Ground-state bootstrap of coupled anharmonic modes

On the whole of ℝ³, with ħ = 1, H = ½(p_x² + p_y² + p_z²) + V and
  V = 0.5x² + x⁴ − 0.5y² + 0.5y⁴ − z² + 0.25z⁴ + 0.1xy + 0.25xyz + 0.5y²z − 0.5yz.
Bound the ground energy E₀ on both sides.

Bounds, including derived ones, are rounded outwards (lower ones down, upper ones up). Widths, growth factors and percentages come from the printed numbers.

The partial derivatives of V are
  V_x = 4x³ + 0.25yz + x + 0.1y
  V_y = 2y³ + 0.25xz + yz + 0.1x − y − 0.5z
  V_z = z³ + 0.25xy + 0.5y² − 0.5y − 2z
Stationarity, ⟨[H, O]⟩ = 0, gives
  O = xp_x: ⟨p_x²⟩ = 4⟨x⁴⟩ + 0.25⟨xyz⟩ + ⟨x²⟩ + 0.1⟨xy⟩
  O = yp_y: ⟨p_y²⟩ = 2⟨y⁴⟩ + 0.25⟨xyz⟩ + ⟨y²z⟩ + 0.1⟨xy⟩ − ⟨y²⟩ − 0.5⟨yz⟩
  O = zp_z: ⟨p_z²⟩ = ⟨z⁴⟩ + 0.25⟨xyz⟩ + 0.5⟨y²z⟩ − 0.5⟨yz⟩ − 2⟨z²⟩
  O = p_x: 4⟨x³⟩ + 0.25⟨yz⟩ + ⟨x⟩ + 0.1⟨y⟩ = 0
  O = p_y: 2⟨y³⟩ + 0.25⟨xz⟩ + ⟨yz⟩ + 0.1⟨x⟩ − ⟨y⟩ − 0.5⟨z⟩ = 0
So E₀ = ⟨ε⟩, with ε = 3x⁴ + 1.5y⁴ + 0.75z⁴ + 0.625xyz + 1.25y²z + x² + 0.2xy − y² − yz − 2z².

Every state has ⟨O†O⟩ ≥ 0, and the ground state also has ⟨O†[H, O]⟩ ≥ 0, as O cannot lower its energy. For O = ∂_x + W, with a polynomial W, these are ⟨P⟩ ≥ 0 and ⟨N⟩ ≥ 0, where
  P = xV_x + W² − W_x, N = ½V_xx − 2WV_x + 0.5|∇W|², and likewise in the other variables.

From below:
  O = ∂_x − 0.1 + 1.5x + 0.06y + 0.01z − 0.15x² − 0.02xy + 0.01xz + 0.11y² + 0.04yz + 0.03z²: P₁ = 4.0225x⁴ + 0.006x³y − 0.003x³z − 0.0326x²y² − 0.0124x²yz − 0.0089x²z² − 0.0044xy³ + 0.0006xy²z − 0.0004xyz² + 0.0006xz³ + 0.0121y⁴ + 0.0088y³z + 0.0082y²z² + 0.0024yz³ + 0.0009z⁴ − 0.45x³ − 0.078x²y + 0.027x²z + 0.3276xy² + 0.3708xyz + 0.0902xz² + 0.0132y³ + 0.007y²z + 0.0044yz² + 0.0006z³ + 3.28x² + 0.284xy + 0.028xz − 0.0184y² − 0.0068yz − 0.0059z² + 0.008y − 0.012z − 1.49
  O = ∂_y + 0.52 − 0.01x + 0.97y − 0.5z + 0.02x² − 0.14xy + 0.1xz − 0.09y² + 0.1yz − 0.17z²: P₂ = 0.0004x⁴ − 0.0056x³y + 0.004x³z + 0.016x²y² − 0.024x²yz + 0.0032x²z² + 0.0252xy³ − 0.046xy²z + 0.0676xyz² − 0.034xz³ + 2.0081y⁴ − 0.018y³z + 0.0406y²z² − 0.034yz³ + 0.0289z⁴ − 0.0004x³ + 0.0416x²y − 0.022x²z − 0.2698xy² + 0.582xyz − 0.0966xz² − 0.1746y³ + 1.284y²z − 0.4298yz² + 0.17z³ + 0.0209x² − 0.065xy + 0.114xz − 0.1527y² − 1.366yz + 0.0732z² + 0.1296x + 1.1888y − 0.62z − 0.6996
  O = ∂_z + 0.4 − 0.01x − 0.17y + 0.34z − 0.02x² + 0.03xy + 0.71y² − 0.01yz − 0.47z²: P₃ = 0.0004x⁴ − 0.0012x³y − 0.0275x²y² + 0.0004x²yz + 0.0188x²z² + 0.0426xy³ − 0.0006xy²z − 0.0282xyz² + 0.5041y⁴ − 0.0142y³z − 0.6673y²z² + 0.0094yz³ + 1.2209z⁴ + 0.0004x³ + 0.0062x²y − 0.0136x²z − 0.0244xy² + 0.2706xyz + 0.0094xz² − 0.2414y³ + 0.9862y²z + 0.153yz² − 0.3196z³ − 0.0159x² + 0.0274xy − 0.0068xz + 0.5969y² − 0.6236yz − 2.2604z² − 0.008x − 0.126y + 1.212z − 0.18
  ε − 0.5P₁ − 0.5P₂ − 0.5P₃ = 0.98835x⁴ + 0.0004x³y − 0.0005x³z + 0.02205x²y² + 0.018x²yz − 0.00655x²z² − 0.0317xy³ + 0.023xy²z − 0.0195xyz² + 0.0167xz³ + 0.23785y⁴ + 0.0117y³z + 0.30925y²z² + 0.0111yz³ + 0.12465z⁴ + 0.225x³ + 0.0151x²y + 0.0043x²z − 0.0167xy² + 0.0133xyz − 0.0015xz² + 0.2014y³ + 0.1114y²z + 0.1362yz² + 0.0745z³ − 0.6425x² + 0.0768xy − 0.0676xz − 1.2129y² − 0.0018yz − 0.90345z² − 0.0608x − 0.5354y − 0.29z + 1.1848
This is −0.74 plus a sum of squares, whose exact Gram matrix has size 10.
Hence E₀ ≥ −0.74.

From above:
  O = ∂_x + 2.6x: N₄ = −20.8x⁴ − 1.3xyz + 0.8x² − 0.52xy + 3.88
  O = ∂_y + 2.1y: N₅ = −8.4y⁴ − 1.05xyz − 4.2y²z − 0.42xy + 7.2y² + 2.1yz + 0.5z + 1.705
  O = ∂_z + 1.2z: N₆ = −2.4z⁴ − 0.6xyz − 1.2y²z + 1.2yz + 6.3z² − 0.28
  −ε − 0.2N₄ − 0.22N₅ − 0.32N₆ + 0.03V_x − 0.05V_y = 1.16x⁴ + 0.348y⁴ + 0.018z⁴ + 0.12x³ + 0.058xyz − 0.1y³ + 0.058y²z − 1.16x² − 0.0036xy − 0.0125xz − 0.584y² + 0.1115yz − 0.016z² + 0.025x + 0.053y − 0.085z − 1.0615
This equals −1.8 + vᵀGv, where the positive pivots of G's Gaussian elimination show that it is a sum of squares:
  v = (z², y², xy, x², z, y, x, 1), G = [0.018, 0, 0, 0, 0, 0, 0, −0.0297; 0, 0.348, 0, −0.015, 0.029, −0.05, −0.0426, −0.342; 0, 0, 0.03, 0, 0.029, 0.0426, −0.00496, −0.0067; 0, −0.015, 0, 1.16, 0, 0.00496, 0.06, −0.589; 0, 0.029, 0.029, 0, 0.0434, 0.05575, −0.00625, −0.0425; 0, −0.05, 0.0426, 0.00496, 0.05575, 0.1, 0.0049, 0.0265; 0, −0.0426, −0.00496, 0.06, −0.00625, 0.0049, 0.018, 0.0125; −0.0297, −0.342, −0.0067, −0.589, −0.0425, 0.0265, 0.0125, 0.7385], pivots ≈ 0.018, 0.35, 0.030, 1.2, 0.013, 0.0052, 0.0073, 0.033
Hence E₀ ≤ 1.8.

Give weight 1 to x, y and z and weight 2 to each momentum. Both conditions, for all O up to a total weight, and stationarity, for products of two such O, form a semidefinite program in the moments. Its least and greatest ⟨H⟩ bound E₀, and its duals are checked exactly. The width between the bounds is relative to the zero-point energy, E₀ − min V ≈ 3.16.

constraints | free moments | lower | upper | width | seconds
⟨V⟩ with position moments only | 34 | −2.8353 | none | — | 0.03
weight 2, without ⟨O†[H, O]⟩ ≥ 0 | 28 | −0.69 | none | — | 0.04
weight 2 (13 operators) | 46 | −0.69 | 1.63 | 0.73 | 0.08
weight 3 (32 operators) | 134 | 0.256 | 1.09 | 0.26 | 1
weight 4 (71 operators) | 263 | 0.3199 | 0.53 | 0.066 | 29

Trial states give E₀ ≤ 0.368 (Hartree product) and E₀ ≤ 0.3210 (24 oscillator states a variable).

With constraints left out at weight 3, each bound's distance from the opposite end of the best interval, [0.3199, 0.3210], grows by the factor in brackets:

restriction | lower | upper
momenta appear in no product | 0.19 (×2.0) | 1.58 (×1.6)
no O above weight 2 mixes variables | 0.239 (×1.3) | 1.11 (×1.0)
⟨O†O⟩ only without momenta | −2.16 (×38) | 1.53 (×1.6)
⟨O†[H, O]⟩ ≥ 0 only to weight 2, stationarity kept | −0.69 (×16) | 1.63 (×1.7)
no O of weight 3 acts on y | −0.06 (×5.9) | 1.30 (×1.3)

The same constraints bound other means. The further columns are uncertified.

mean of | certified at weight 3 | a loose optimum at weight 2, without ⟨O†[H, O]⟩ ≥ 0 | Hartree product state
x | [−0.075, 0.001] | −0.056 | −0.057
y | [−1.0, 0.3] | −0.22 | −0.86
z | [−1.5, 1.0] | −0.15 | −1.40
x² | [0.250, 0.266] | 0.33 | 0.26
y² | [0.40, 1.21] | 1.12 | 1.08
z² | [0.8, 2.4] | 2.44 | 2.22
xy | [−0.04, 0.09] | 0.021 | 0.050
yz | [0.07, 1.4] | 1.19 | 1.21
xz | [−0.05, 0.12] | 0.024 | 0.080

The covariance of x and y is in [−0.12, 0.12], which leaves its sign open. A Gaussian with variances 0.25, 0.24 and 0.23, centred at (−0.06, −0.94, −1.4), gives E₀ ≤ 0.463, above the best upper bound by 4.5% of the zero-point energy. The harmonic approximation min V + ½Σω, with min V ≈ −2.835 and ω ≈ 1.45, 2.32, 3.03, gives 0.565, which is provably too high.